Tangent bounds for a 2D quantum dot with 6 electrons (5 up, 1 down) at coupling 4

In the 2D continuum and in oscillator units, 6 electrons (5 up, 1 down) have H = Σ (pᵢ² + rᵢ²)/2 + Σ 4/rᵢⱼ, with 15 pairs. Bound the lowest energy E.

Final and intermediate bounds are rounded outwards (lower ones down, upper ones up), with their coefficients rounded in the safe direction. Gaps come from the printed bounds.

1. No repulsion. The shells hold 1, 2, 2 up and 1 down, with six quanta in all, so E ≥ 6 + 6 = 12.

2. One tangent. 1/r is convex in r², so 1/r ≥ 3/(2d) − r²/(2d³) for any d > 0, which leaves a solvable oscillator. The sum of rᵢⱼ² is the particle number times the sum of squared distances from the centre of mass, so only the relative modes soften, to a frequency Ω. Here Ω² = 1 − 24/d³ and the constant is 90/d. Filling shells, the relative modes give at least 11Ω. At and near the optimized d:
d = 3.1: Ω = √(1 − 24/3.1³) ≥ 0.4408 and E ≥ 1 + 11·0.4408 + 90/3.1 ≥ 34.88
d = 3.9: Ω = √(1 − 24/3.9³) ≥ 0.7716 and E ≥ 1 + 11·0.7716 + 90/3.9 ≥ 32.56

3. A tangent for each kind of pair. Take d = 2.95 for the five ↑↓ pairs and 3.2 for the ten ↑↑ pairs.
The ↑ and ↓ clouds oscillate against each other at √(1 − 24/2.95³) ≥ 0.2552.
Within ↑ there are at least 10 quanta with zero-point motion, at √(1 − 20/3.2³ − 4/2.95³) ≥ 0.4835.
E ≥ 1 + 0.2552 + 10·0.4835 + 30/2.95 + 60/3.2 ≥ 35.00.

4. A determinant. Fill the unit oscillator's orbitals, labelled by right and left circular quanta: (0,0) (1,0) (0,1) (2,0) (0,2) for spin up; (0,0) for spin down. The pair distribution follows from the form factors ⟨a|e^(ik·r)|b⟩, quoted without e^(−x/2), where x = k²/2. Each mode contributes the Laguerre polynomial Lₙ(y) on the diagonal, and the squared modulus (m!/n!)y^(n−m)[Lₘ^(n−m)(y)]² between m < n quanta, with y = x/2. The squared form factors between different orbitals are x/2 for (0,0)(1,0), (0,0)(0,1); x²/8 for (0,0)(2,0), (0,0)(0,2); x²/4 for (1,0)(0,1); x − x²/2 + x³/16 for (1,0)(2,0), (0,1)(0,2); x³/16 for (1,0)(0,2), (0,1)(2,0); x⁴/64 for (2,0)(0,2).
The diagonal form factors sum to 6 − 3x + x²/4, whose square is 36 − 36x + 12x² − 3x³/2 + x⁴/16.
Exchange removes the sum of all squared moduli, 5 + 2x² + x⁴/16 (spin up) and 1 (spin down).
Halving the rest, Σ⟨e^(ik·rᵢⱼ)⟩ = (15 − 18x + 5x² − 3x³/4)e^(−x). By Fourier transformation, xʲe^(−x) adds to ⟨rˢ⟩ the Gaussian's value times (−s/2)(1 − s/2)…(j − 1 − s/2).
In Σ⟨1/rᵢⱼ⟩ the powers of x count as 1, 1/2, 3/4, 15/8 times √(π/2), which gives (15 − 9 + 15/4 − 45/32)·√(π/2) ≤ 10.458.
No particle can lose a quantum, so the centre of mass is in its ground state, and the relative motion has the oscillator energy 6 + 5 = 11, half of it kinetic.

5. The upper bound. Stretching only the relative coordinates by t gives ⟨H⟩ ≤ 1 + 11/(2t²) + 11t²/2 + 41.832/t. At t = 1.64, E ≤ 43.35.

Result: 35.00 ≤ E ≤ 43.35. Relative to the trial energy's rise above step 1, 31.35, the gaps are 27.0% (one tangent) and 26.6% (tangents by spin). The trial state's pairs have an rms distance of 1.64·√(6·11/15) ≈ 3.44 and a mean 1/r of 0.425, where step 2's tangent at d = 3.1 credits them with 0.285.

The single tangent and the same determinant at other couplings, with gaps relative to the upper bound's rise above 12:
Coupling 0.8: 17.391 ≤ 1 + 11·√(1 − 4.8/2.35³) + 18/2.35 ≤ E ≤ 1 + (11/2)(1.17² + 1/1.17²) + 8.3664/1.17 ≤ 19.698, a gap of 30.0%
Coupling 2.4: 26.737 ≤ 1 + 11·√(1 − 14.4/2.8³) + 54/2.8 ≤ E ≤ 1 + (11/2)(1.44² + 1/1.44²) + 25.0992/1.44 ≤ 32.488, a gap of 28.1%
Coupling 6: 43.99 ≤ 1 + 11·√(1 − 36/3.46³) + 135/3.46 ≤ E ≤ 1 + (11/2)(1.84² + 1/1.84²) + 62.748/1.84 ≤ 55.35, a gap of 26.2%
Coupling 10: 60 ≤ 1 + 11·√(1 − 60/4³) + 225/4 ≤ E ≤ 1 + (11/2)(2.15² + 1/2.15²) + 104.58/2.15 ≤ 76.26, a gap of 25.3%
Coupling 20: 93.2 ≤ 1 + 11·√(1 − 120/5³) + 450/5 ≤ E ≤ 1 + (11/2)(2.7² + 1/2.7²) + 209.16/2.7 ≤ 119.32, a gap of 24.3%

Second case. 6 electrons (5 up, 1 down) have H = Σ (pᵢ² + rᵢ²)/2 + Σ 1/(2rᵢⱼ), with 15 pairs.

1. No repulsion. As in the last case.

2. One tangent. Here Ω² = 1 − 3/d³ and the constant is 11.25/d. Filling shells, the relative modes give at least 11Ω. At and near the optimized d:
d = 2: Ω = √(1 − 3/2³) ≥ 0.7905 and E ≥ 1 + 11·0.7905 + 11.25/2 ≥ 15.320
d = 2.3: Ω = √(1 − 3/2.3³) ≥ 0.8680 and E ≥ 1 + 11·0.8680 + 11.25/2.3 ≥ 15.439
d = 2.8: Ω = √(1 − 3/2.8³) ≥ 0.9291 and E ≥ 1 + 11·0.9291 + 11.25/2.8 ≥ 15.237

3. A tangent for each kind of pair. Take d = 2 for the five ↑↓ pairs and 2.4 for the ten ↑↑ pairs.
The ↑ and ↓ clouds oscillate against each other at √(1 − 3/2³) ≥ 0.7905.
Within ↑ there are at least 10 quanta with zero-point motion, at √(1 − 2.5/2.4³ − 0.5/2³) ≥ 0.8698.
E ≥ 1 + 0.7905 + 10·0.8698 + 3.75/2 + 7.5/2.4 ≥ 15.488.

4. A determinant. As in the last case.

5. The upper bound. Stretching only the relative coordinates by t gives ⟨H⟩ ≤ 1 + 11/(2t²) + 11t²/2 + 5.229/t. At t = 1.11, E ≤ 16.952.

Result: 15.488 ≤ E ≤ 16.952. Relative to the trial energy's rise above step 1, 4.952, the gaps are 30.6% (one tangent) and 29.6% (tangents by spin). The trial state's pairs have an rms distance of 1.11·√(6·11/15) ≈ 2.33 and a mean 1/r of 0.628, where step 2's tangent at d = 2.3 credits them with 0.429.

The single tangent and the same determinant at other couplings, with gaps relative to the upper bound's rise above 12:
Coupling 0.1: 12.7093 ≤ 1 + 11·√(1 − 0.6/2.13³) + 2.25/2.13 ≤ E ≤ 1 + (11/2)(1.023² + 1/1.023²) + 1.0458/1.023 ≤ 13.0337, a gap of 31.4%
Coupling 0.3: 14.0954 ≤ 1 + 11·√(1 − 1.8/2.2³) + 6.75/2.2 ≤ E ≤ 1 + (11/2)(1.07² + 1/1.07²) + 3.1374/1.07 ≤ 15.0331, a gap of 30.9%
Coupling 0.75: 17.071 ≤ 1 + 11·√(1 − 4.5/2.34³) + 16.875/2.34 ≤ E ≤ 1 + (11/2)(1.16² + 1/1.16²) + 7.8435/1.16 ≤ 19.250, a gap of 30.1%
Coupling 1.25: 20.182 ≤ 1 + 11·√(1 − 7.5/2.5³) + 28.125/2.5 ≤ E ≤ 1 + (11/2)(1.26² + 1/1.26²) + 13.0725/1.26 ≤ 23.572, a gap of 29.3%
Coupling 2.5: 27.279 ≤ 1 + 11·√(1 − 15/2.8³) + 56.25/2.8 ≤ E ≤ 1 + (11/2)(1.45² + 1/1.45²) + 26.145/1.45 ≤ 33.211, a gap of 28.0%